Raising a lower bound one operator at a time: 8 electrons in 6 orbitals of the molecule CC(=O)ON with its C2–O4–N–H9 dihedral at 150°

The molecule C₂H₅NO₂ (SMILES CC(=O)ON, with its heavy atoms numbered from the left), turned about its O4–N bond so that the dihedral C2–O4–N–H9 is 150° (from 113°). Bond lengths in Å: O4–N 1.42; N–H10 1.03. We keep 8 electrons in 6 atom-centred combinations of RHF/6-31G orbitals, and freeze the other 32. They are 1 = sp(O4→N), 2 = sp(N→O4), 3 = sp(N→H10), 4 = s(H10), 5 = sp(O4), 6 = p(O4).

Let a_p and b_p remove an up and a down electron from orbital p, and E_pq = a_p†a_q + b_p†b_q. Then H = Σ h_pq E_pq + ½ Σ (pq|rs) (E_pq E_rs − δ_qr E_ps) is defined by these rounded integrals, with h_pq = h_qp and (pq|rs) = (qp|rs) = (rs|pq). Any others are set to zero. That can drop small repulsion integrals, apart from their mean field, which we add to h. With that and the rounding, this H is only a model of the active space. Energies are in millihartree.
h11 = −4908, h22 = −3717, h33 = −3580, h44 = −2534, h55 = −4695, h66 = −4351, h12 = −379, h13 = −21, h14 = −22, h15 = −276, h16 = 11, h23 = −272, h24 = −90, h25 = −90, h26 = 7, h34 = −442, h35 = 56, h36 = 37, h45 = −22, h46 = −1, h56 = 2
(11|11) = 989, (11|22) = 502, (11|33) = 393, (11|44) = 275, (11|55) = 745, (11|66) = 739, (22|22) = 854, (22|33) = 742, (22|44) = 400, (22|55) = 370, (22|66) = 385, (33|33) = 940, (33|44) = 522, (33|55) = 302, (33|66) = 320, (44|44) = 808, (44|55) = 225, (44|66) = 246, (55|55) = 911, (55|66) = 701, (66|66) = 732
(12|12) = 13, (13|13) = 2, (15|15) = 75, (16|16) = 59, (23|23) = 75, (24|24) = 6, (25|25) = 5, (26|26) = 3, (34|34) = 16, (56|56) = 89
(11|13) = −17, (11|14) = −4, (11|15) = 61, (11|16) = 2, (11|23) = 38, (11|24) = 16, (11|25) = 5, (11|34) = −3, (11|35) = −2, (11|36) = −3, (11|45) = 2, (22|12) = 8, (22|13) = 4, (22|15) = 44, (22|23) = 33, (22|24) = 17, (22|25) = −34, (22|34) = −19, (22|35) = −3, (22|45) = −5, (33|12) = −10, (33|13) = 9, (33|15) = 28, (33|16) = −4, (33|23) = 21, (33|24) = 5, (33|25) = −34, (33|26) = −4, (33|34) = 3, (33|35) = 2, (33|36) = 6, (33|45) = −8, (33|46) = −2, (33|56) = −3, (44|13) = 6, (44|14) = −2, (44|15) = 11, (44|16) = −7, (44|23) = 11, (44|24) = −17, (44|25) = −15, (44|26) = −5, (44|34) = 35, (44|36) = 2, (44|45) = −12, (44|56) = −6, (55|12) = −17, (55|13) = −17, (55|14) = −6, (55|15) = 3, (55|23) = 17, (55|24) = 13, (55|25) = 22, (55|34) = −2, (55|35) = 6, (55|45) = 7, (55|56) = 3, (66|12) = −7, (66|13) = −13, (66|14) = −3, (66|15) = 16, (66|16) = 2, (66|23) = 26, (66|24) = 13, (66|25) = 12, (66|45) = 4, (66|56) = 5
(12|15) = 7, (12|23) = 8, (12|35) = −2, (12|36) = −2, (13|16) = −2, (13|23) = −4, (13|56) = −2, (15|24) = 2, (15|25) = −8, (15|34) = −2, (15|35) = −4, (15|36) = −2, (15|45) = −2, (16|23) = −5, (16|26) = 3, (16|34) = −2, (16|36) = −2, (16|56) = 32, (23|24) = −2, (23|25) = −2, (23|26) = −2, (23|34) = 3, (23|35) = −6, (23|56) = −4, (24|34) = −3, (26|56) = 6, (46|56) = 3

E₀ is the lowest energy of this finite-basis H for 8 electrons with total spin 0. ⟨H⟩ is linear in the moments γ_pq = ⟨E_pq⟩ and Γ(pq|rs) = ⟨E_pq E_rs⟩ − δ_qr γ_ps, the spin-free one- and two-electron reduced density matrices (RDMs). As H is real, we can take the state to be real, with γ_pq = γ_qp and Γ(pq|rs) = Γ(rs|pq) = Γ(qp|sr). Minimizing ⟨H⟩ over all values of the moments that meet a chosen set of necessary conditions is a semidefinite program, and gives a lower bound (the variational 2-RDM method, or bootstrap).

Our operators are the excitations E_pq, the triplet excitations M_pq = √6 b_p†a_q, the singlet pairs S_pq = b_q a_p + b_p a_q, the triplet pairs T_pq = √6 a_q a_p, the hole pairs S† and T†, and c_p = √2 a_p and c†. The square roots only clear fractions. Averaging a state over all directions of its spin leaves γ and Γ unchanged, so we always do so, for trial states too. Then γ and Γ determine the averages of our operators' products. Normal ordering gives
⟨E_pq†E_rs⟩ = δ_pr γ_qs + Γ(qp|rs)
⟨M_pq†M_rs⟩ = 3δ_pr γ_qs − Γ(qp|rs) − 2Γ(qs|rp)
⟨S_pq†S_rs⟩ = Γ(pr|qs) + Γ(ps|qr)
For holes, add 2δ_pq w_rs + 2δ_rs w_pq − δ_ps w_rq − δ_rq w_ps to each Γ(pq|rs), where w = δ − γ.

The N-representability conditions that we impose are:
- Sum rules, two for the number of electrons and one for the total spin: Σ γ_pp = 8, Σ_r Γ(pq|rr) = 7γ_pq and Σ_r Γ(pr|rq) = −2γ_pq.
- Box bounds: 0 ≤ γ_pp ≤ 2, 0 ≤ Γ(pp|qq) ≤ 4, and any other γ is within ±1 and Γ within ±2.
- ⟨A†A⟩ ≥ 0 for each single operator A above.
- The square O†O has ⟨O†O⟩ ≥ 0 for every real combination O of the operators in a chosen basis, so that their moment matrix ⟨A†B⟩ is positive semidefinite. It has a block for each type of operator, and the constant 1 counts as type E. Complete blocks give the P (S, T), Q (S†, T†) and G (E, M) conditions.

This H is small enough to diagonalize, so we do that first. To make a trial state, we take the main kets of the exact lowest state, and optimize and round their amplitudes. This trial state, which we don't normalize, gives an upper bound. In its kets, pq creates the singlet pair a_p†b_q† + a_q†b_p†, and pp creates a_p†b_p†.
ψ = 100|11 33 55 66⟩ + 94|12 33 55 66⟩ + 87|12 34 55 66⟩ + 83|11 34 55 66⟩ + 54|22 33 55 66⟩ + 54|22 34 55 66⟩ + 53|12 44 55 66⟩ + 46|11 44 55 66⟩ + 36|22 44 55 66⟩ + 10|11 33 45 66⟩ − 10|14 33 55 66⟩ + 7|12 33 45 66⟩ − 6|11 35 44 66⟩ − 6|24 33 55 66⟩ + 5|11 33 46 55⟩ − 5|12 35 44 66⟩ + 5|13 44 55 66⟩ − 4|11 22 55 66⟩ + 4|12 33 46 55⟩ − 4|15 22 33 66⟩ + 4|22 33 45 66⟩ − 3|11 22 33 66⟩ − 3|11 22 34 66⟩ − 3|11 25 44 66⟩ − 3|11 36 44 55⟩ + 3|14 23 55 66⟩ − 3|22 35 44 66⟩ + 3|23 44 55 66⟩ − 2|11 25 34 66⟩ − 2|12 36 44 55⟩ − 2|15 22 34 66⟩
Its energy is U ≈ −20699.296, and its correlation energy, counted from the determinant of its most occupied natural orbitals, is 45. The orbitals hold 1.18, 0.82, 1.25, 0.76, 1.99 and 2.00 electrons. By the gap we mean U minus the lower bound, and by a gain or loss a rise or fall of the lower bound. We also solve with complete blocks beforehand, and use that bound and E₀ to judge our progress and decide when to stop.

We start with the operators that come nearest to annihilating ψ, those whose ⟨A†A⟩ in ψ is under 0.7 times its average over all states with this number and spin:
Block E: E14, E22, E32, E44, E51, E52, E53, E54, E56, E61, E62, E63, E64, E65
Block M: M12, M34, M51, M52, M53, M54, M55, M56, M61, M62, M63, M64, M65, M66
Block S: S11, S14, S22, S23, S24, S44
Block S†: S15†, S16†, S25†, S26†, S35†, S36†, S45†, S46†, S55†, S56†, S66†
Block T: T12, T14, T23, T24, T34
Block T†: all but T13†, T14†, T23† and T24†
Block c: c2, c4
Block c†: c5†, c6†
The bound is then −23564.

At each step we look for single operators or small groups that would rule out the current minimizer, and shortlist them, mainly by cheap estimates that use ψ. We try each candidate by solving again, and keep the one that raises the bound most per operator. Those that we show or work through are picked afterwards: the winner, and a sample that favours large gains and violations. Choices are made before rounding, and ties or very near ties are broken arbitrarily. Gains, losses and computed bounds follow from the rounded gaps, so a very small gain or loss shows as zero. Moments, matrix entries, weights and other diagnostics are each rounded from unrounded values, so they can disagree in the last digits, or show as zero when small. Numbers are computed in floating point unless they are called proved. Proved bounds are rounded outwards, and the windows between them come from the printed numbers, as do percentages. By the minimizer we mean the optimal moments, taken near their analytic centre if they aren't unique.

The dual solution is a certificate: it writes ⟨H⟩ as the bound plus nonnegative terms, such as weighted squares. A term's slack is its value in ψ, so the slacks add up to the gap and show where the bound, or ψ, falls short. In a tight certificate, an operator's square can therefore have a large weight only if the operator nearly annihilates ψ. A certificate's split into squares isn't unique, so squares that we quote in different places can come from different splits.

Step 1. The gap is 2865. We try 29 candidates, and show 8.
Slack in each block or other part of the certificate, leaving out any that rounds to zero: box bounds 2246, single operators 502, E 71, M 4, S 31, S† 1, T 8, T† 2.
Terms with most slack, taking at most one from each block: 64(2 + Γ(34|44)) has 150; 75(2 + Γ(23|23)) has 149; 75(2 + Γ(15|15)) has 149.
(a) The minimizer has Γ(16|33) = 2 (0.00 in ψ; coefficient −8 in ⟨H⟩) and Γ(13|36) = 1.85 (0.00 in ψ; coefficient 0 in ⟨H⟩). For A = M13 and B = M63,
⟨A†A⟩ = 3γ33 − 2Γ(11|33) − Γ(13|31) = 0
⟨A†B⟩ = −Γ(13|36) − 2Γ(16|33) = −5.85, ⟨B†B⟩ = 3γ33 − 2Γ(33|66) − Γ(36|63) = 0.00
So O = A + B has ⟨O†O⟩ = −12, against 1.5 in ψ.
Adding M13 would constrain Γ(15|33), Γ(13|66), Γ(13|55), Γ(12|31) and 6 more, whose box-bound terms have slack 132 + 53 + 24 + 22 + 48 = 279. It gains 138.
(b) The minimizer has Γ(11|16) = −2 (0.00 in ψ; coefficient 4 in ⟨H⟩), γ11 = 1.21, γ16 = 0.06, γ66 = 1.25, Γ(11|11) = 0.42, Γ(11|66) = 0.92 and Γ(16|61) = −0.46. For O = S11† + S16†,
⟨O†O⟩ = [4 − 4γ11 + 2Γ(11|11)] + [2 − γ11 − γ66 + Γ(11|66) + Γ(16|61)] + 2[2Γ(11|16) − 2γ16] = 0.00 + 0.00 − 8.24 = −8.24, against 0.45 in ψ.
Adding S11† would constrain Γ(15|15), Γ(16|16), Γ(11|16) and Γ(13|16), whose box-bound terms have slack 149 + 118 + 20 + 8 = 295. It gains 318.
(c) The minimizer has Γ(23|33) = 2 (0.03 in ψ; coefficient 42 in ⟨H⟩) and Γ(15|33) = 2 (0.00 in ψ; coefficient 56 in ⟨H⟩). For A = E33, B = E32 and C = E51,
⟨A†A⟩ = γ33 + Γ(33|33) = 1.13
⟨A†B⟩ = γ23 + Γ(23|33) = 2.94, ⟨B†B⟩ = γ22 + Γ(23|32) = 0.96
⟨A†C⟩ = Γ(15|33) = 2, ⟨B†C⟩ = Γ(15|32) = 0.02, ⟨C†C⟩ = γ11 + Γ(15|51) = 0.37
So O = A − 0.8B − 0.7C has ⟨O†O⟩ = −5.6, against 2.1 in ψ.
Adding E33 would constrain Γ(15|33), Γ(25|33), Γ(23|33), Γ(33|36) and 4 more, whose box-bound terms have slack 132 + 89 + 45 + 43 + 64 = 373. It gains 397.
Gains from other candidates: E55 → 281; M11 → 112; M23 → 170; S34 → 161; c1† and c2† → 332.
We keep E33, which counts the electrons in sp(N→H10). The sum E33 + E44 counts the electrons in sp(N→H10) and s(H10) together, and that number fluctuates much less than its parts: its variance is 0.013 in ψ, against 0.39 for E33 alone. The new certificate has E33 in the square of E33 − E52 − 0.87 E51 + 0.74 E44 + …, with weight 42.

Step 2. The gap is 2468. We try 30 candidates, and show 10.
(a) The minimizer has Γ(15|25) = 2 (0.02 in ψ; coefficient −16 in ⟨H⟩) and Γ(15|45) = 2 (0.00 in ψ; coefficient −4 in ⟨H⟩). For A = M15, B = M52 and C = M54,
⟨A†A⟩ = 3γ55 − 2Γ(11|55) − Γ(15|51) = 1.68
⟨A†B⟩ = −3Γ(15|25) = −6, ⟨B†B⟩ = 3γ22 − 2Γ(22|55) − Γ(25|52) = 0.56
⟨A†C⟩ = −3Γ(15|45) = −6, ⟨B†C⟩ = 3γ24 − 2Γ(24|55) − Γ(25|54) = −0.85, ⟨C†C⟩ = 3γ44 − 2Γ(44|55) − Γ(45|54) = 1.49
So O = A + 0.8B + 0.7C has ⟨O†O⟩ = −16, against 2.4 in ψ.
Adding M15 would constrain Γ(15|15), Γ(12|51), Γ(15|25), γ25 and 4 more, whose box-bound terms have slack 149 + 39 + 32 + 29 + 40 = 289. It gains 226.
(b) The minimizer has γ14 = 1.00 (−0.05 in ψ; coefficient −44 in ⟨H⟩), γ35 = −0.72 (−0.07 in ψ; coefficient 112 in ⟨H⟩), γ33 = 1.05, γ44 = 1.36, Γ(14|35) = −0.14, Γ(14|41) = −0.94 and Γ(35|53) = −0.94. For O = E14 − E53 − 1.1,
⟨O†O⟩ = [γ44 + Γ(14|41)] + [γ33 + Γ(35|53)] + 1.21 − 2Γ(14|35) − 2.2γ14 + 2.2γ35 = 0.42 + 0.11 + 1.21 + 0.28 − 2.20 − 1.58 = −1.76, against 1.5 in ψ.
Adding the constant would constrain γ25, whose box-bound term has slack 29. It gains 479.
Gains from other candidates: E12 → 183; E21 → 260; E55 → 325; M14 → 105; M23 → 104; M44 → 185; S11† → 318; c1† and c2† → 280.
We keep the constant.

In tables, O combines the new operators, and perhaps some already in the basis, so that its square has a negative average at the minimizer.

Step 3. The gap is 1989. We try 30 candidates, and show 10.
Slack by part: box bounds 1295, single operators 147, E 459, M 5, S 65, S† 1, T 17.
The off-diagonal moments that lower the minimizer's energy most, relative to ψ, are γ23 = 0.66 (0.03 in ψ; coefficient −544 in ⟨H⟩), γ15 = 0.49 (0.01 in ψ; coefficient −552 in ⟨H⟩) and Γ(34|44) = −2 (0.34 in ψ; coefficient 70 in ⟨H⟩).
The minimizer has Γ(15|25) = 2 (0.02 in ψ; coefficient −16 in ⟨H⟩) and Γ(15|45) = 2 (0.00 in ψ; coefficient −4 in ⟨H⟩). For A = M15, B = M52 and C = M54,
⟨A†A⟩ = 3γ55 − 2Γ(11|55) − Γ(15|51) = 1.15
⟨A†B⟩ = −3Γ(15|25) = −6, ⟨B†B⟩ = 3γ22 − 2Γ(22|55) − Γ(25|52) = 0.47
⟨A†C⟩ = −3Γ(15|45) = −6, ⟨B†C⟩ = 3γ24 − 2Γ(24|55) − Γ(25|54) = −0.68, ⟨C†C⟩ = 3γ44 − 2Γ(44|55) − Γ(45|54) = 1.25
So O = A + 0.8B + 0.7C has ⟨O†O⟩ = −17, against 2.4 in ψ.
Adding M15 would constrain Γ(15|15), Γ(15|25), Γ(12|51), Γ(15|35) and 3 more, whose box-bound terms have slack 149 + 32 + 28 + 16 + 24 = 249. It gains 225.
Other candidates:
add | O | ⟨O†O⟩ | in ψ | gain
E12 | E12 + 0.8 E32 − 0.7 E33 | −5.5 | 0.86 | 313
E12, E15, E21 | E12 − E54 + 0.9 E15 + 0.3 E21 | −9.0 | 2.2 | 824
E21 | E21 − 0.9 E63 − 0.7 E33 | −5.5 | 1.1 | 284
E34, E43 | E34 − 0.9 E33 + 0.9 E43 | −10 | 1.2 | 413
M23 | M23 − 0.8 M12 − 0.7 M34 | −16 | 3.2 | 105
M25 | M52 − 0.9 M25 | −9.3 | 2.8 | 54
S11† | S11† + S55† | −8.0 | 0.41 | 304
c1†, c2† | c1† + 0.9 c2† + 0.8 c5† | −2.2 | 0.05 | 245
c1†, c2†, c3† | c1† + 0.8 c2† + 0.8 c3† | −2.5 | 0.43 | 381
We keep E12, which moves an electron from sp(N→O4) to sp(O4→N).

Step 4. The gap is 1676. We try 29 candidates, and show 10.
The minimizer has Γ(12|32) = −2 (0.02 in ψ; coefficient 16 in ⟨H⟩), Γ(11|33) = 1.37, Γ(13|31) = −0.56 and Γ(22|22) = 0.36. For O = S13 + S22,
⟨O†O⟩ = [Γ(11|33) + Γ(13|31)] + 2Γ(22|22) + 4Γ(12|32) = 0.81 + 0.72 − 8.00 = −6.47, against 1.3 in ψ.
Adding S13 would constrain Γ(11|13), Γ(12|32) and Γ(11|34), whose box-bound terms have slack 91 + 32 + 16 = 139. It gains 168.
Other candidates:
add | O | ⟨O†O⟩ | in ψ | gain
E13 | E13 − 0.8 E61 − 0.7 E62 | −5.0 | 0.52 | 246
E15 | E15 − 0.8 E52 − 0.8 E53 | −5.6 | 0.80 | 219
E21 | E21 − 0.9 E53 − 0.7 E22 | −5.2 | 0.49 | 311
E34, E43 | E34 − 0.9 E33 + 0.8 E43 | −8.9 | 0.91 | 500
M13 | M13 + 0.8 M62 + 0.7 M61 | −16 | 1.5 | 49
M15 | M15 + 0.8 M52 + 0.8 M54 | −17 | 2.4 | 185
M44 | M34 − 0.9 M44 | −7.6 | 3.8 | 151
S11† | S11† + S55† | −8.0 | 0.41 | 292
S22† | S22† + S55† | −7.9 | 1.1 | 32
We keep E21, which moves an electron from sp(O4→N) to sp(N→O4). The operator E21 − 1.2 E22 takes an electron from the antibonding combination of sp(O4→N) and sp(N→O4), φ1 − 1.2φ2 (where φ_p is orbital p), which holds only 0.03 electrons. So its square averages to only 0.12 in ψ, against 1.8 for E21 alone. The new certificate has E21 in the square of E22 + 0.91 E33 − 0.8 E21 − 0.06 E32 − 1.81 + …, with weight 167, and its cross terms with E21 supply all of the coefficient 16 of Γ(12|32) in ⟨H⟩.

Step 5. The gap is 1365. We try 30 candidates, and show 15.
Slack by part: box bounds 985, single operators 67, E 217, M 16, S 46, S† 1, T 32, T† 1.
(a) The minimizer has Γ(15|15) = −2 (−0.01 in ψ; coefficient 75 in ⟨H⟩), γ11 = 1.27, γ55 = 1.87, Γ(11|11) = 0.55 and Γ(55|55) = 1.74. For O = S11† + S55†,
⟨O†O⟩ = [4 − 4γ11 + 2Γ(11|11)] + [4 − 4γ55 + 2Γ(55|55)] + 4Γ(15|15) = 0.02 + 0.00 − 8.00 = −7.98, against 0.41 in ψ.
Adding S11† would constrain Γ(15|15), Γ(16|16) and Γ(13|16), whose box-bound terms have slack 149 + 118 + 8 = 275. It gains 287.
(b) The minimizer has Γ(15|35) = 2 (0.00 in ψ; coefficient −8 in ⟨H⟩) and Γ(15|25) = 2 (0.02 in ψ; coefficient −16 in ⟨H⟩). For A = M15, B = M52 and C = M53,
⟨A†A⟩ = 3γ55 − 2Γ(11|55) − Γ(15|51) = 2.15
⟨A†B⟩ = −3Γ(15|25) = −6, ⟨B†B⟩ = 3γ22 − 2Γ(22|55) − Γ(25|52) = 0.34
⟨A†C⟩ = −3Γ(15|35) = −6, ⟨B†C⟩ = 3γ23 − 2Γ(23|55) − Γ(25|53) = −0.08, ⟨C†C⟩ = 3γ33 − 2Γ(33|55) − Γ(35|53) = 0.06
So O = A + 0.8B + 0.8C has ⟨O†O⟩ = −17, against 2.4 in ψ.
Adding M15 would constrain Γ(15|15), Γ(15|25), Γ(15|35), Γ(15|36) and 2 more, whose box-bound terms have slack 149 + 32 + 16 + 8 + 16 = 221. It gains 185.
(c) The minimizer has Γ(34|34) = −2 (0.37 in ψ; coefficient 16 in ⟨H⟩), Γ(23|43) = −2 (0.02 in ψ; coefficient 6 in ⟨H⟩), Γ(22|44) = 1.06, Γ(24|42) = −0.67, Γ(24|44) = 0.11, Γ(33|33) = 0.58 and Γ(44|44) = 0.08. For O = S33 + 0.8 S44 + 0.7 S24,
⟨O†O⟩ = 2Γ(33|33) + 1.28Γ(44|44) + 0.49[Γ(22|44) + Γ(24|42)] + 3.2Γ(34|34) + 2.8Γ(23|43) + 2.24Γ(24|44) = 1.16 + 0.10 + 0.19 − 6.40 − 5.60 + 0.25 = −10.30, against 3.0 in ψ.
Adding S33 would constrain Γ(23|23), Γ(34|34), Γ(23|43) and Γ(13|13), whose box-bound terms have slack 149 + 38 + 12 + 4 = 203. It gains 186.
Gains from other candidates: E11 → 113; E13 → 255; E15 → 200; E23 → 232; E23, E34 and E43 → 679; E31 → 185; E34 → 273; E34 and E43 → 471; M23 → 64; M44 → 167; S13 → 150; c1†, c2† and c3† → 95.
We keep S11†, which puts a singlet pair into sp(O4→N). The new certificate has S11† in the square of S11† − 0.33 S25† + 0.22 S55† + 0.22 S15† + …, with weight 87, and its cross terms with S11† supply all of the coefficient 75 of Γ(15|15) in ⟨H⟩.

Step 6. The gap is 1078. We try 29 candidates, and show 11.
(a) The minimizer has Γ(16|23) = 2 (0.00 in ψ; coefficient −10 in ⟨H⟩), Γ(16|36) = 2 (0.00 in ψ; coefficient −4 in ⟨H⟩), γ22 = 0.97, γ33 = 1.30, γ66 = 1.56, Γ(16|61) = −1.13, Γ(23|32) = −0.49, Γ(23|63) = −0.31 and Γ(36|63) = −0.64. For O = E16 − 0.8 E32 − 0.7 E63,
⟨O†O⟩ = [γ66 + Γ(16|61)] + 0.64[γ22 + Γ(23|32)] + 0.49[γ33 + Γ(36|63)] − 1.6Γ(16|23) − 1.4Γ(16|36) + 1.12Γ(23|63) = 0.43 + 0.31 + 0.32 − 3.20 − 2.80 − 0.35 = −5.29, against 1.0 in ψ.
Adding E16 would constrain Γ(16|23), Γ(16|26) and Γ(16|36), whose box-bound terms have slack 20 + 12 + 8 = 40. It gains 39.
(b) The minimizer has Γ(11|13) = 2 (0.02 in ψ; coefficient −34 in ⟨H⟩), Γ(11|11) = 0.61, Γ(11|33) = 1.52 and Γ(13|31) = −0.91. For O = S13 − 0.9 S11,
⟨O†O⟩ = [Γ(11|33) + Γ(13|31)] + 1.62Γ(11|11) − 3.6Γ(11|13) = 0.61 + 0.99 − 7.20 = −5.60, against 1.6 in ψ.
Adding S13 would constrain Γ(11|13) and Γ(11|34), whose box-bound terms have slack 91 + 38 = 129. It gains 150.
(c) The minimizer has Γ(33|34) = 2 (0.61 in ψ; coefficient 6 in ⟨H⟩), Γ(34|34) = −2 (0.37 in ψ; coefficient 16 in ⟨H⟩), γ34 = 1, γ44 = 0.98, Γ(33|33) = 0.61 and Γ(34|43) = −0.01. For O = E34 − 0.9 E33 + 0.8 E43,
⟨O†O⟩ = [γ44 + Γ(34|43)] + 0.81[γ33 + Γ(33|33)] + 0.64[γ33 + Γ(34|43)] − 1.8[γ34 + Γ(33|34)] + 1.6Γ(34|34) − 1.44Γ(33|34) = 0.97 + 1.55 + 0.83 − 5.40 − 3.20 − 2.88 = −8.13, against 0.91 in ψ.
Adding E34 and E43 would constrain Γ(34|44), Γ(33|34), Γ(34|34), γ34 and 3 more, whose box-bound terms have slack 77 + 43 + 38 + 36 + 28 = 222. They gain 469, and separately they gain 274 and 162.
Gains from other candidates: E34 → 274; E43 → 162; M11 → 79; M15 → 54; M16 → 21; M23 → 65; M44 → 163; S12† → 162.
We keep E34, which moves an electron from s(H10) to sp(N→H10). The new certificate has E34 in the square of E34 − 0.9 E53 + 0.67 E44 − 3.01 + …, with weight 57.

Step 7. The gap is 804. We try 30 candidates, and show 10.
(a) The minimizer has Γ(16|23) = 2 (0.00 in ψ; coefficient −10 in ⟨H⟩), Γ(23|25) = 2 (0.00 in ψ; coefficient −4 in ⟨H⟩), γ11 = 1.21, γ22 = 0.94, γ33 = 1.29, Γ(16|52) = 0.01, Γ(16|61) = −1.11, Γ(23|32) = −0.60 and Γ(25|52) = −0.87. For O = E23 − 0.8 E52 − 0.8 E61,
⟨O†O⟩ = [γ33 + Γ(23|32)] + 0.64[γ22 + Γ(25|52)] + 0.64[γ11 + Γ(16|61)] − 1.6Γ(23|25) − 1.6Γ(16|23) + 1.28Γ(16|52) = 0.69 + 0.04 + 0.06 − 3.20 − 3.20 + 0.01 = −5.60, against 0.74 in ψ.
Adding E23 would constrain Γ(23|23), Γ(16|23), Γ(23|43), Γ(23|26) and Γ(23|25), whose box-bound terms have slack 149 + 17 + 12 + 8 + 8 = 194. It gains 222.
(b) The minimizer has Γ(15|35) = 2 (0.00 in ψ; coefficient −8 in ⟨H⟩) and Γ(15|25) = 2 (0.02 in ψ; coefficient −16 in ⟨H⟩). For A = M15, B = M52 and C = M53,
⟨A†A⟩ = 3γ55 − 2Γ(11|55) − Γ(15|51) = 2.35
⟨A†B⟩ = −3Γ(15|25) = −6, ⟨B†B⟩ = 3γ22 − 2Γ(22|55) − Γ(25|52) = 0.20
⟨A†C⟩ = −3Γ(15|35) = −6, ⟨B†C⟩ = 3γ23 − 2Γ(23|55) − Γ(25|53) = −0.07, ⟨C†C⟩ = 3γ33 − 2Γ(33|55) − Γ(35|53) = 0.07
So O = A + 0.8B + 0.8C has ⟨O†O⟩ = −17, against 2.4 in ψ.
Adding M15 would constrain Γ(15|25), Γ(15|35), Γ(15|36), Γ(15|45) and Γ(15|43), whose box-bound terms have slack 32 + 16 + 8 + 8 + 8 = 72. It gains 55.
Gains from other candidates: E13 → 176; E16 → 46; E31 → 149; E43 → 195; M23 → 67; S13 → 95; S12† → 141; S13† → 97.
We keep E23, which moves an electron from sp(N→H10) to sp(N→O4). The new certificate has E23 in the square of E32 + 0.78 E23 + 0.47 E33 − 1.57 + …, with weight 48, and its cross terms with E23 supply all of the coefficient 75 of Γ(23|23) in ⟨H⟩.

Step 8. The gap is 582. We try 29 candidates, and show 8.
Terms with most slack: 39(2 − Γ(11|13)) has 77; the square of E22 + 0.79 E33 + 0.6 E32 − 3.15 + … with weight 109 has 66.
(a) The minimizer has Γ(16|36) = 2 (0.00 in ψ; coefficient −4 in ⟨H⟩), γ33 = 1.28, γ66 = 1.80, Γ(11|66) = 2.11, Γ(16|61) = −1.12, Γ(33|66) = 2.38 and Γ(36|63) = −0.97. For O = M63 + 0.8 M16,
⟨O†O⟩ = [3γ33 − 2Γ(33|66) − Γ(36|63)] + 0.64[3γ66 − 2Γ(11|66) − Γ(16|61)] − 4.8Γ(16|36) = 0.05 + 1.47 − 9.60 = −8.08, against 1.6 in ψ.
Adding M16 would constrain Γ(16|26), Γ(15|36), Γ(16|36) and Γ(16|43), whose box-bound terms have slack 12 + 8 + 8 + 8 = 36. It gains 21.
(b) The minimizer has Γ(16|43) = 2 (0.00 in ψ; coefficient −4 in ⟨H⟩), Γ(15|43) = 2 (0.02 in ψ; coefficient −4 in ⟨H⟩), γ11 = 1.19, Γ(15|51) = −1.12, Γ(15|61) = 0.01 and Γ(34|43) = 0.47. For O = E43 − 0.9 E51 − 0.9 E61,
⟨O†O⟩ = [γ33 + Γ(34|43)] + 0.81[γ11 + Γ(15|51)] + 0.81[γ11 + Γ(16|61)] − 1.8Γ(15|43) − 1.8Γ(16|43) + 1.62Γ(15|61) = 1.75 + 0.06 + 0.06 − 3.60 − 3.60 + 0.02 = −5.31, against 1.8 in ψ.
Adding E43 would constrain Γ(34|34), γ34, Γ(16|43) and Γ(15|43), whose box-bound terms have slack 38 + 35 + 8 + 8 = 89. It gains 180.
(c) The minimizer has Γ(11|13) = 2 (0.02 in ψ; coefficient −34 in ⟨H⟩), Γ(13|13) = −2 (0.00 in ψ; coefficient 2 in ⟨H⟩), γ13 = 0.35, Γ(11|11) = 0.39 and Γ(13|31) = −0.95. For O = E13 + E31 − 0.8 E11,
⟨O†O⟩ = [γ33 + Γ(13|31)] + [γ11 + Γ(13|31)] + 0.64[γ11 + Γ(11|11)] + 2Γ(13|13) − 1.6[γ13 + Γ(11|13)] − 1.6Γ(11|13) = 0.33 + 0.24 + 1.01 − 4.00 − 3.76 − 3.20 = −9.38, against 2.0 in ψ.
Adding E11, E13 and E31 would constrain Γ(11|13), γ34, Γ(13|33), Γ(13|23) and Γ(13|13), whose box-bound terms have slack 77 + 35 + 27 + 16 + 4 = 159. They gain 247, and separately they gain 67, 150 and 156.
Gains from other candidates: E13 and E31 → 202; E31 → 156; M15 → 55; S13 → 104; S12† → 111.
We keep E43, which moves an electron from sp(N→H10) to s(H10). The operator E43 − 1.3 E44 takes an electron from the antibonding combination of sp(N→H10) and s(H10), φ3 − 1.3φ4, which holds only 0.03 electrons. So its square averages to only 0.092 in ψ, against 1.8 for E43 alone. The new certificate has E43 in the square of E44 − 0.99 E43 − 0.7 E33 + 1.12 + …, with weight 92, and its cross terms with E43 supply −384 of the coefficient −884 of γ34 in ⟨H⟩.

Step 9. The gap is 402. We try 30 candidates, and show 12.
Slack by part: box bounds 231, E 114, M 7, S 8, S† 26, T 13, T† 3.
Terms with most slack: 44(2 − Γ(11|13)) has 87; the square of E32 + 0.95 E22 + 0.74 E23 − 2.26 + … with weight 46 has 52.
(a) The minimizer has Γ(15|45) = 2 (0.00 in ψ; coefficient −4 in ⟨H⟩), Γ(15|25) = 2 (0.02 in ψ; coefficient −16 in ⟨H⟩), Γ(11|22) = 0.95, Γ(11|24) = −0.95, Γ(11|44) = 1.08, Γ(12|21) = 0.65, Γ(12|41) = −0.38, Γ(14|41) = −0.26 and Γ(55|55) = 1.85. For O = S14 − S55 + 0.9 S12,
⟨O†O⟩ = [Γ(11|44) + Γ(14|41)] + 2Γ(55|55) + 0.81[Γ(11|22) + Γ(12|21)] − 4Γ(15|45) + 1.8[Γ(11|24) + Γ(12|41)] − 3.6Γ(15|25) = 0.82 + 3.70 + 1.30 − 8.00 − 2.39 − 7.20 = −11.77, against 5.2 in ψ.
Adding S12 and S55 would constrain Γ(15|25), Γ(25|25) and Γ(15|45), whose box-bound terms have slack 32 + 10 + 8 = 50. They gain 49, and separately they gain 9 and 14.
(b) The minimizer has Γ(13|23) = 2 (0.01 in ψ; coefficient −8 in ⟨H⟩), γ22 = 0.92, γ33 = 1.26, Γ(13|31) = −0.91 and Γ(23|32) = −0.46. For O = E13 − E32,
⟨O†O⟩ = [γ33 + Γ(13|31)] + [γ22 + Γ(23|32)] − 2Γ(13|23) = 0.35 + 0.46 − 4.00 = −3.19, against 0.81 in ψ.
Adding E13 would constrain Γ(13|33) and Γ(13|23), whose box-bound terms have slack 17 + 16 = 33. It gains 146.
Gains from other candidates: E13 and E31 → 192; E16 → 19; E31 → 143; E42 → 28; M15 → 55; M16 → 22; M35 → 20; S13 → 107; S55 → 14; S12† → 89.
We keep E13, which moves an electron from sp(N→H10) to sp(O4→N). The operator E13 + 0.8 E23 puts an electron into the bonding combination of sp(O4→N) and sp(N→O4), φ1 + 0.8φ2, which already holds 1.97 electrons. So its square averages to only 0.038 in ψ, against 0.52 for E13 alone. The new certificate has E13 in the square of E33 + 0.66 E13 + 0.64 E44 − 2.46 + …, with weight 40.

Step 10. The gap is 256.3. We try 31 candidates, and show 10.
Terms with most slack: the square of E32 + 0.59 E23 − 0.37 E51 − 0.29 E33 + … with weight 62 has 37; 16(2 − Γ(15|25)) has 32.
(a) The minimizer has Γ(15|25) = 2 (0.02 in ψ; coefficient −16 in ⟨H⟩), γ11 = 1.17, γ22 = 0.89, γ55 = 1.94, Γ(11|22) = 0.85, Γ(12|21) = 0.68 and Γ(55|55) = 1.90. For O = S55† − 0.8 S12†,
⟨O†O⟩ = [4 − 4γ55 + 2Γ(55|55)] + 0.64[2 − γ11 − γ22 + Γ(11|22) + Γ(12|21)] − 3.2Γ(15|25) = 0.04 + 0.94 − 6.40 = −5.42, against 0.70 in ψ.
Adding S12† would constrain Γ(15|25) and Γ(16|26), whose box-bound terms have slack 32 + 12 = 44. It gains 87.9.
(b) The minimizer has Γ(15|35) = 2 (0.00 in ψ; coefficient −8 in ⟨H⟩), Γ(15|51) = −1.13 and Γ(35|53) = −1.17. For O = E51 − 0.8 E35,
⟨O†O⟩ = [γ11 + Γ(15|51)] + 0.64[γ55 + Γ(35|53)] − 1.6Γ(15|35) = 0.04 + 0.49 − 3.20 = −2.67, against 0.49 in ψ.
Adding E35 would constrain Γ(15|35), whose box-bound term has slack 16. It gains 21.3.
Gains from other candidates: E15 → 64.0; E25 → 44.1; E31 → 46.0; M15 → 54.2; M16 → 22.5; M25 → 40.1; S12, S13 and S55 → 73.1; S13† → 35.1.
We keep S12†, which puts a singlet pair into sp(O4→N) and sp(N→O4). The operator S12† + 1.2 S11† puts an electron into the bonding combination of sp(N→O4) and sp(O4→N), φ2 + 1.2φ1, which already holds 1.97 electrons. So its square averages to only 0.084 in ψ, against 1.2 for S12† alone. The new certificate has S12† in the square of S11† + 0.55 S12† + 0.46 S15† − 0.19 S25† + …, with weight 149, and its cross terms with S12† supply −330 of the coefficient −758 of γ12 in ⟨H⟩.

Step 11. The gap is 168.4. We try 30 candidates, and show 10.
Off the diagonal, the energy is lowered most by Γ(23|23) = −0.54 (−0.01 in ψ; coefficient 75 in ⟨H⟩), γ23 = 0.10 (0.03 in ψ; coefficient −544 in ⟨H⟩) and γ15 = 0.038 (0.006 in ψ; coefficient −552 in ⟨H⟩).
add | O | ⟨O†O⟩ | in ψ | gain
E15 | E15 − 0.8 E54 − 0.8 E63 | −5.5 | 0.83 | 32.6
E31 | E13 + E31 | −3.2 | 1.0 | 40.4
E42 | E42 − 0.9 E23 | −2.5 | 1.1 | 28.9
M15 | M53 + 0.8 M15 | −7.9 | 1.6 | 23.8
M25 | M52 − 0.8 M25 | −7.4 | 2.2 | 9.6
M35 | M51 + 0.8 M35 | −8.1 | 1.5 | 19.5
M45 | M51 + 0.8 M45 | −7.2 | 2.4 | 7.7
S34 | S22 − 0.9 S34 | −5.7 | 1.4 | 15.2
S13† | S13† − S66† | −7.7 | 0.34 | 33.9
S22† | S66† + 0.9 S22† | −6.5 | 1.0 | 20.2
We keep E31, which moves an electron from sp(O4→N) to sp(N→H10). The operator E31 − 1.2 E32 takes an electron from the antibonding combination of sp(O4→N) and sp(N→O4), φ1 − 1.2φ2, which holds only 0.03 electrons. So its square averages to only 0.031 in ψ, against 0.45 for E31 alone. The new certificate has E31 in the square of E32 − 0.82 E31 + 0.41 E33 − 0.88 + …, with weight 78, and its cross terms with E31 supply −127 of the coefficient −758 of γ12 in ⟨H⟩.

Step 12. The gap is 128.0. We try 30 candidates, and show 6.
Terms with most slack: 8.0(2 − Γ(15|35)) has 16; the square of E33 + 0.74 E22 − 0.41 E34 − 1.75 + … with weight 224 has 16.
add | O | ⟨O†O⟩ | in ψ | gain
E15 | E15 − 0.8 E54 − 0.8 E63 | −5.5 | 0.83 | 32.8
E16 | E63 − 0.8 E16 | −2.6 | 0.53 | 8.1
E45 | E51 − 0.7 E45 | −2.2 | 0.61 | 11.7
M15 | M53 + 0.8 M15 | −7.9 | 1.6 | 24.0
M25 | M52 − 0.8 M25 | −7.4 | 2.2 | 9.8
M45 | M51 + 0.7 M45 | −6.6 | 1.8 | 7.8
We keep E15, which moves an electron from sp(O4) to sp(O4→N).

Step 13. The gap is 95.2. We try 30 candidates, and show 10.
Slack by part: box bounds 32, E 53, M 1, S 4, S† 3, T 1, T† 1.
Off the diagonal, the energy is lowered most by Γ(25|25) = −2 (−0.02 in ψ; coefficient 5 in ⟨H⟩), Γ(23|23) = −0.14 (−0.01 in ψ; coefficient 75 in ⟨H⟩) and Γ(23|24) = 2 (−0.01 in ψ; coefficient −4 in ⟨H⟩).
add | O | ⟨O†O⟩ | in ψ | gain
E25 | E52 + 0.8 E25 | −2.5 | 0.73 | 11.8
E26 | E62 + 0.8 E26 | −2.5 | 0.76 | 6.0
M16 | M63 + 0.8 M16 | −8.0 | 1.6 | 8.1
M25 | M52 − 0.8 M25 | −7.4 | 2.2 | 9.8
M26 | M62 − 0.8 M26 | −7.4 | 2.3 | 5.9
M36 | M61 + 0.8 M36 | −8.1 | 1.4 | 8.0
M44 | M34 + 0.5 M44 | −0.14 | 0.023 | 9.4
S34 | S22 − 0.9 S34 | −5.8 | 1.4 | 16.1
S66 | S22 + 0.6 S66 | −3.0 | 1.9 | 4.5
S22† | S66† + 0.9 S22† | −6.5 | 1.0 | 20.4
We keep S22†, which puts a singlet pair into sp(N→O4). To see why S22† and S12† go together, note that S22†|11 34 55 66⟩ = −S12†|12 34 55 66⟩. These kets have amplitudes 83 and 87 in ψ, so they cancel in S22† + 0.95 S12†. Its square averages to 0.016 in ψ, against 1.2 for S22† alone. The new certificate has S22† in the square of S11† + 0.87 S12† + 0.49 S26† + 0.41 S22† + …, with weight 38.

If a square averages to −v at the minimizer, forcing it up to zero should raise the bound by about kv²/2, where k is its stiffness. A new operator often gains more than that, since it allows other squares too. One extra solve gives the stiffness of every square: 1/k = gᵀ(∇²Φ)⁻¹g, where g is the gradient of that average with respect to the independent moments, and Φ = −μ Σ log det is the interior-point solver's barrier, summed over the blocks and scalar inequalities, at the central path's point with μ = gap/200. These estimates can be a poor guide, so we leave them out at steps where box bounds account for much of the gap.

Step 14. The gap is 74.8. We try 30 candidates, and show 8.
Terms with most slack: the square of E33 − 0.74 E44 − 0.57 E34 − 0.9 + … with weight 167 has 15; 4.0(2 − Γ(23|24)) has 8.
add | lowest eigenvector of the enlarged matrix | eigenvalue −v | eigenvector's square in ψ | k | kv²/2 | gain
E24 | 0.7 E32 − 0.7 E24 + 0.2 E23 − 0.1 E14 + … | −1.8 | 0.15 | 50 | 81 | 15.1
E42 | 0.7 E42 − 0.7 E23 − 0.2 E13 + 0.2 E31 + … | −1.6 | 0.29 | 9.2 | 12 | 14.1
M16 | 0.8 M63 + 0.6 M16 + … | −4.9 | 1.0 | 5.2 | 62 | 7.9
M22 | 0.8 M12 + 0.5 M22 + 0.3 M54 − 0.2 M34 + … | −0.12 | 0.016 | 17 | 0.1 | 3.0
M23, M42 | 0.7 M42 + 0.7 M23 + 0.07 M34 + 0.06 M52 + … | −4.2 | 1.8 | 4.5 | 40 | 7.7
M36 | 0.8 M61 + 0.6 M36 − 0.05 M56 + … | −5.0 | 0.90 | 5.1 | 64 | 7.9
S34 | 0.7 S22 − 0.7 S34 + 0.1 S44 − 0.1 S11 + … | −3.3 | 0.51 | 12 | 65 | 17.2
S13† | 0.7 S66† − 0.7 S13† + … | −3.8 | 0.16 | 11 | 79 | 9.3
We keep S34, which takes a singlet pair from sp(N→H10) and s(H10). Note that S44|12 44 55 66⟩ = S34|12 34 55 66⟩. These kets have amplitudes 53 and 87 in ψ, so they cancel in S44 − 0.61 S34. Its square averages to 0.0065 in ψ, against 0.42 for S44 alone. The new certificate has S34 in the square of S44 − 0.54 S34 − 0.12 S24 + 0.02 S22 + …, with weight 92, and its cross terms with S34 supply all of the coefficient −4 of Γ(23|24) in ⟨H⟩.

Step 15. The gap is 57.6. We try 29 candidates, and show 8.
Slack by part: box bounds 8, E 40, M 1, S 3, S† 4, T 1, T† 1.
Off the diagonal, the energy is lowered most by γ23 = 0.068 (0.034 in ψ; coefficient −544 in ⟨H⟩), Γ(23|23) = −0.12 (−0.01 in ψ; coefficient 75 in ⟨H⟩), Γ(16|36) = 2 (0.00 in ψ; coefficient −4 in ⟨H⟩) and γ35 = −0.12 (−0.07 in ψ; coefficient 112 in ⟨H⟩).
add | eigenvector | −v | in ψ | k | kv²/2 | gain
E16 | 0.8 E63 − 0.6 E16 + … | −1.6 | 0.33 | 54 | 69 | 8.2
M16 | 0.8 M63 + 0.6 M16 + … | −4.9 | 1.0 | 6.6 | 79 | 7.9
M36 | 0.8 M61 + 0.6 M36 − 0.05 M56 − 0.03 M66 + … | −5.0 | 0.90 | 6.6 | 83 | 8.0
M44 | 0.8 M34 + 0.4 M44 − 0.3 M12 + 0.2 M53 + … | −0.16 | 0.058 | 130 | 1.7 | 6.6
S13 | 0.6 S13 + 0.5 S44 − 0.5 S24 − 0.4 S14 + … | −0.084 | 0.035 | 190 | 0.7 | 1.9
S33 | 0.6 S34 − 0.6 S22 − 0.5 S33 + 0.2 S11 + … | −0.30 | 0.041 | 30 | 1.4 | 11.9
S13† | 0.7 S66† − 0.7 S13† + 0.03 S22† + … | −3.8 | 0.16 | 14 | 101 | 9.0
S14† | 0.6 S15† + 0.4 S14† + 0.4 S12† + 0.3 S11† + … | −0.13 | 0.076 | 26 | 0.2 | 2.0
We keep S33, which takes a singlet pair from sp(N→H10). Note that S34|12 34 55 66⟩ = S33|12 33 55 66⟩ and S34|14 23 55 66⟩ = −0.5 S33|12 33 55 66⟩. In ψ, |12 34 55 66⟩, |14 23 55 66⟩ and |12 33 55 66⟩ have amplitudes 87, 3 and 94, so they cancel in S34 − 0.91 S33. Its square averages to 0.027 in ψ, against 1.1 for S34 alone. The new certificate has S33 in the square of S34 − 0.8 S44 − 0.55 S33 − 0.002 S11 + …, with weight 75, and its cross terms with S33 supply 0.31 of the coefficient 2 of Γ(13|13) in ⟨H⟩.

Step 16. The gap is 45.7. We try 29 candidates, and show 9.
Terms with most slack: the square of E33 + E22 + 0.96 E44 − 3.24 + … with weight 90 has 8; 4.0(2 − Γ(16|36)) has 8; the square of S11† + 0.68 S55† + 0.58 S12† + 0.55 S66† + … with weight 67 has 3.6.
add | eigenvector | −v | in ψ | k | kv²/2 | gain
E16 | 0.8 E63 − 0.6 E16 + … | −1.6 | 0.33 | 64 | 82 | 8.2
E36 | 0.8 E61 − 0.6 E36 + 0.04 E56 + … | −1.7 | 0.30 | 73 | 105 | 8.8
E42 | 0.6 E42 − 0.4 E52 + 0.4 E31 + 0.4 E32 + … | −0.12 | 0.026 | 1.4 | <0.1 | 4.8
M11, M21 | 0.6 M11 + 0.5 M21 − 0.3 M12 + 0.3 M64 + … | −0.16 | 0.039 | 0.13 | <0.1 | 7.4
M16 | 0.8 M63 + 0.6 M16 + … | −4.9 | 1.0 | 8.2 | 98 | 8.0
M22 | 0.8 M12 + 0.5 M22 + 0.3 M54 − 0.2 M34 + … | −0.15 | 0.018 | 9.4 | 0.1 | 5.6
M36 | 0.8 M61 + 0.6 M36 − 0.04 M56 + … | −5.0 | 0.91 | 8.2 | 103 | 8.0
S13 | 0.6 S13 − 0.5 S14 − 0.5 S24 + 0.4 S44 + … | −0.11 | 0.023 | 170 | 1.0 | 3.6
S13† | 0.7 S66† − 0.7 S13† + … | −3.8 | 0.16 | 18 | 130 | 9.2
We keep S13†, which puts a singlet pair into sp(O4→N) and sp(N→H10).

Steps 17 to 25, showing only what we keep:
step | gap | add | O | ⟨O†O⟩ | in ψ | gain
17 | 36.5 | S12 | S12 − 0.8 S22 − 0.7 S11 − 0.4 S33 | −0.43 | 0.24 | 8.7
18 | 27.80 | S24† | S13† + 0.9 S15† − 0.9 S24† | −0.26 | 0.071 | 4.93
19 | 22.87 | E42 | E42 + 0.9 E14 + 0.9 E31 + 0.9 E51 + 0.6 E23 | −0.15 | 0.10 | 3.06
20 | 19.81 | E11 | E11 − 0.9 E12 − 0.8 E22 + 0.52 E21 − 0.15 E33 − 0.1 E15 | −0.016 | 0.0060 | 1.97
21 | 17.84 | T13† | T12† + 0.2 T13† | −0.019 | 0.0086 | 2.39
22 | 15.45 | M33 | M34 − 0.6 M33 − 0.2 M12 | −0.045 | 0.037 | 1.81
23 | 13.64 | M43 | M33 − 0.7 M34 + 0.6 M43 + 0.1 M12 | −0.035 | 0.023 | 1.75
24 | 11.89 | E41 | E31 − 0.8 E14 + 0.8 E41 − 0.6 E23 | −0.064 | 0.037 | 1.78
25 | 10.11 | E24 | E54 + 0.9 E24 + 0.7 E14 + 0.5 E53 − 0.3 E23 | −0.015 | 0.016 | 1.29

With 25 operators added, the bound is −20708.12 and the gap is 8.82. We stop here to keep the program small.

To judge what completing one block would gain, we can add up kv²/2 over the negative eigenvectors that it would have at the last minimizer:
block | lowest eigenvalue | Σ kv²/2 | gain
E | −0.019 | <0.01 | 1.97
M | −0.064 | <0.01 | 2.74
S | −0.020 | 0.01 | 1.01
S† | −0.050 | <0.01 | 3.09
T | −0.0064 | 0.04 | 0.22
T† | −0.012 | <0.01 | 1.49
Completing every block, which gives all of P, Q and G, would leave a gap of 2.951. Adding the T1 and T2 conditions as well, ⟨O†O + OO†⟩ ≥ 0 for every cubic O, would leave 1.631.

The sum-of-squares certificate for the conditions that we chose, rounded to rational numbers and verified in exact arithmetic, proves E₀ ≥ −20708.12. These are some of its main squares:
weight | operator | slack
332 | E33 − 0.45 E34 + 0.36 E22 − 1.14 + … | 1.0
232 | E44 + 0.62 E34 − 0.32 E11 − 0.88 + … | 0.6
133 | E22 + 0.87 E12 − 0.72 E11 − 0.49 E21 + … | 0.7
67 | M33 − 0.86 M34 + 0.43 M43 + 0.3 M55 + … | 0.5
50 | S12 − 0.86 S22 − 0.47 S11 − 0.19 S23 + … | 1.0
27 | S34 − 0.64 S44 − 0.58 S33 − 0.27 S22 + … | 0.2

With the trial state, we have proved −20708.12 ≤ E₀ ≤ −20699.29, a window of 8.83, or 20% of ψ's correlation energy. Our earlier diagonalization gave E₀ ≈ −20700.93, so the lower bound is off by 7.19 and the upper by 1.64.